Random pinning in a harmonic pyrochlore lattice: the zero-point energy

Atoms of mass 1 on the infinite pyrochlore lattice (corner-sharing tetrahedra) have one displacement x each. A site has 6 neighbours. A bond costs ½K(x_i − x_j)², with K = 1, and each site has a tether x². Independently, with probability 1/3, each tether has its stiffness multiplied by 9.
Bound the quantum ground-state energy per atom, e, with ħ = 1.

Bounds and ranges, including those in percent, are rounded outwards (lower ends down, upper ends up). Gaps and other percentages come from the printed bounds.

Let ξ = 1 or 9 be the factor on a tether's stiffness, so that ξ_k = ⟨ξᵏ⟩ = 11/3, 83/3, 731/3, 6563/3. With D the force-constant matrix in mass-weighted coordinates, e = ½ tr √D per atom. This is 1.393833 to 1.393834 if every ξ = 1, and 2.446141 to 2.446142 if every ξ = 9. It is jointly concave in the ξ's and, as a trace norm, jointly convex in their square roots. By Jensen's inequality, the uniform crystal with ξ = 11/3 gives e ≤ 1.818, and that with ξ = 25/9 = ⟨√ξ⟩² gives e ≥ 1.688. Raising one ξ lowers D^(−1/2), and with it the slope of e in any other, so e is also concave in the probability. Two pure domains thus give e ≥ 2/3 × 1.393833 + 1/3 × 2.446141 ≥ 1.744.

At most μ₀ = 1 mode per atom can have ω > 0. The moments μ_k = tr Dᵏ per atom are sums over closed walks on the atoms. Staying has the weight (6 + 2ξ)/m, and stepping along a bond −K/m. Using one tether j times brings a factor ξ_j:
μ₁ = 6 + 2ξ₁ = 40/3
μ₂ = 42 + 24ξ₁ + 4ξ₂ = 722/3
μ₃ = 312 + 252ξ₁ + 72ξ₂ + 8ξ₃ = 15532/3
μ₄ = 2382 + 2496ξ₁ + 960ξ₂ + 48ξ₁² + 192ξ₃ + 16ξ₄ = 120526

Now 2e sums ω over the modes, and μ_k sums ω²ᵏ. By Hölder's inequality, e ≤ ½√(μ₀μ₁) ≤ 1.8258 and e ≥ ½√(μ₁³/μ₂) ≥ 1.5691. Polynomials that are nonnegative for ω ≥ 0 and have no odd power beyond ω, summed over the modes, do better:
(ω − 3)²(ω − 5)²(ω² + 16ω + 79) = ω⁶ − 83ω⁴ + 3811ω² − 15360ω + 17775 ≥ 0, so 30720e ≤ 17775μ₀ + 3811μ₁ − 83μ₂ + μ₃, or e ≤ 1.7510.
ω(ω − 3)²(ω − 5)²(79ω³ + 1264ω² + 7201ω + 15360) = 79ω⁸ − 5597ω⁶ + 145549ω⁴ − 2066175ω² + 3456000ω ≥ 0, so 6912000e ≥ 2066175μ₁ − 145549μ₂ + 5597μ₃ − 79μ₄, or e ≥ 1.7326.

Such polynomials with n double roots need the moments up to μ_2n, and the best roots are Gauss nodes. The moments are exact, from an expansion in the fluctuations of ξ with the listed number of terms.
n | μ_2n/μ_(2n−1) | terms | e ≥ | e ≤ | gap/upper bound | seconds from n − 1 to n
2 | 23.3 | 38 | 1.7342 | 1.7498 | 0.89% | 0.003
3 | 24.4 | 164 | 1.7430 | 1.7472 | 0.24% | 0.004
4 | 24.6 | 638 | 1.74639 | 1.74680 | 0.023% | 0.007
5 | 24.8 | 2468 | 1.746642 | 1.746756 | 0.0065% | 0.02
6 | 24.9 | 9433 | 1.746735 | 1.746751 | 0.00092% | 0.05
7 | 24.9 | 35626 | 1.746745 | 1.746750 | 0.00029% | 0.2
In all, 1.746745 ≤ e ≤ 1.746750.

The random mixture lies 0.122% to 0.124% above two pure domains. At other probabilities, with n = 9:
probability | μ₁ | μ₂ | e ≥ | e ≤ | excess over domains
0.1 | 9.6 | 121.2 | 1.499973 | 1.499975 | 0.060% to 0.061%
0.25 | 12 | 198 | 1.658750 | 1.658751 | 0.110% to 0.112%
0.5 | 16 | 326 | 1.922330 | 1.922331 | 0.121% to 0.123%
0.75 | 20 | 454 | 2.184748 | 2.184749 | 0.077% to 0.078%
0.9 | 22.4 | 530.8 | 2.341699 | 2.341700 | 0.033% to 0.034%